Temple's bound for H₅⁴⁺ as a piece of the face-centred cubic lattice

Nuclei 1–5, each of charge 1, are fixed at (0,1,1), (1,1,0), (1,1,2), (2,0,0) and (2,2,2), in units of 2/√2. An electron in ℝ³, at distances r₁, …, r₅ from them, has H = −½Δ − 1/r₁ − … − 1/r₅ in atomic units. We enclose its ground energy E from a trial function's mean ⟨H⟩ and variance σ².

Bounds are rounded outwards (lower ones down, upper ones up), and gaps come from the printed numbers. Each basis's ⟨H⟩ and Eckart's numerator are rounded up, and ρ and Eckart's denominator down.

The point group C₂ makes the sites within {2,3} and {4,5} equivalent. The distances, which the sums use unrounded, are
site | to 1 | to 2 | to 3 | to 4 | to 5 | others' charge/distance, summed | ⟨H⟩ in its 1s orbital
1 | 0 | 2 | 2 | 3.46 | 3.46 | 1.58 | −2.02
2 | 2 | 0 | 2.83 | 2 | 3.46 | 1.64 | −2.08
4 | 3.46 | 2 | 3.46 | 0 | 4 | 1.33 | −1.80

The ground state has no node, so the group leaves it unchanged, and all trial functions below are invariant too. If ρ is at most the next level of that symmetry, then ⟨(H−E)(H−ρ)⟩ ≥ 0, so E ≥ ⟨H⟩ − σ²/(ρ − ⟨H⟩) once ⟨H⟩ < ρ. Birman–Schwinger with N Sturmian shells on each of the 5 sites and a bounded tail certifies these floors under the first three such levels:
N | lowest | second | third | time
2 | −2.93 | −2.75 | −2.62 | 20 ms
4 | −2.41 | −1.94 | −1.62 | 20 ms
6 | −2.37 | −1.85 | −1.45 | 80 ms
8 | −2.36 | −1.84 | −1.42 | 0.2 s
11 | −2.355 | −1.828 | −1.406 | 2.2 s
So take ρ = −1.83.

As a first trial function u, add up
9e^(−0.6r₁²) + 5e^(−4r₁²);
e^(−0.12rᵢ²) + 10e^(−0.6rᵢ²) + 5e^(−4rᵢ²) for i = 2,3;
3e^(−0.6rᵢ²) + 2e^(−4rᵢ²) for i = 4,5.
With T = −½Δ and V = T − H, normalized u has ⟨T⟩ = 0.545, ⟨V⟩ = 2.836, ‖Tu‖² = 1.045, 2⟨Tu,Vu⟩ = 4.646 and ⟨V²⟩ = 9.215. So ⟨H⟩ is in [−2.292, −2.291] and σ² = ‖Hu‖² − ⟨H⟩² ≈ 1.045 − 4.646 + 9.215 − 5.249, from unrounded integrals, is at most 0.365, which gives E ≥ −2.292 − 0.365/0.461 ≥ −3.09.

Now give each site Gaussians with exponents 0.03×2.5ʲ, j = 0–31 for s, 1–10 for p, 1–6 for d and 2–4 for f, and keep their combinations of that symmetry; the interval integrals take 5.7 s. Temple uses the Ritz vector, and Lehmann's bound is Temple's maximized over the basis, which grows in j or in angular momentum, whichever gives the smaller σ². The split is the percentage of σ² within 0.1 of a site, from 0.1 to 1, and beyond 1 (uncertified).
basis | size | ⟨H⟩ | σ² ≤ | split | Temple | Lehmann | its gap/(−E)
s, j≤3 | 12 | −2.257 | 0.486 | 32/51/17 | −3.40 | −3.29 | 44%
s, j≤6 | 21 | −2.303 | 0.306 | 67/19/14 | −2.95 | −2.87 | 24%
s, j≤10 | 33 | −2.304 | 0.118 | 39/23/38 | −2.56 | −2.54 | 10%
sp, j≤10 | 103 | −2.3503 | 0.0471 | 89/4/7 | −2.441 | −2.435 | 3.6%
sp, j≤15 | 118 | −2.3503 | 0.00920 | 49/16/35 | −2.368 | −2.367 | 0.71%
spd, j≤15 | 196 | −2.35164 | 0.00463 | 95/2/3 | −2.3606 | −2.3602 | 0.36%
spd, j≤20 | 211 | −2.35164 | 0.000671 | 68/12/20 | −2.3530 | −2.3529 | 0.054%
spd, j≤25 | 226 | −2.351646 | 0.000273 | 20/30/50 | −2.35217 | −2.35209 | 0.019%
spdf, j≤25 | 277 | −2.351672 | 7.82×10⁻⁵ | 63/19/18 | −2.35183 | −2.35180 | 0.0054%
spdf, j≤31 | 295 | −2.3516720 | 3.57×10⁻⁵ | 19/41/40 | −2.351741 | −2.351721 | 0.0021%
In the last row Temple's bound is 3.57×10⁻⁵/0.522 ≈ 6.8×10⁻⁵ under ⟨H⟩, and beats the Sturmian floor −2.355.

Raising the top exponent from 27940 to 2.7×10⁶ divides σ² by 6.9 and lifts Temple's bound by 0.0076, while the unrounded ⟨H⟩ moves by 6×10⁻⁹. A missing cusp costs variance in proportion to (charge × ψ)² at the site. The best ψ has |ψ| = 0.35 at {1}, |ψ| = 0.36 at {2,3} and |ψ| = 0.13 at {4,5}, which, counting every site, predicts shares of 30%, 62% and 8% (rounded to total 100%); within 0.1 of the sites, the row spd, j≤15 has 30%, 61% and 9% (rounded to total 100%).

Leaving out some of the 295 functions moves the two unrounded bounds as follows:
left out | ⟨H⟩ rises by | Lehmann falls by
j>10 | 5.5×10⁻⁶ | 0.075
exponents up to 0.075 | 3.9×10⁻⁷ | 2.6×10⁻⁶
p | 0.0018 | 0.017
d | 0.00091 | 0.0052
f | 2.6×10⁻⁵ | 0.00029
those on {1} | 0.012 | 0.0068
those on {2,3} | 0.032 | 0.23
those on {4,5} | 0.0041 | 0.0026

The second level's floor from N = 2, −2.75, is under E itself and can't serve as ρ. With ρ = −1.94 from N = 4, Temple's last gap would be 8.7×10⁻⁵ in place of 6.8×10⁻⁵. Ignoring symmetry, ρ couldn't exceed the first excited level, about −1.993 (uncertified), which would widen the gap at least 1.4-fold. Lehmann's method with two levels under ρ = −1.41 gives E ≥ −2.351699. Its floor for the second level of this symmetry, with the second Ritz value, puts that level in [−1.823006, −1.822949], which is [0.528666, 0.528750] above E. By Eckart's inequality, at most (⟨H⟩ − E)/(ρ − E) ≤ 2.7×10⁻⁵/0.521 ≤ 5.2×10⁻⁵ of the last Ritz vector's squared norm lies outside the true state. Altogether −2.351699 ≤ E ≤ −2.351672.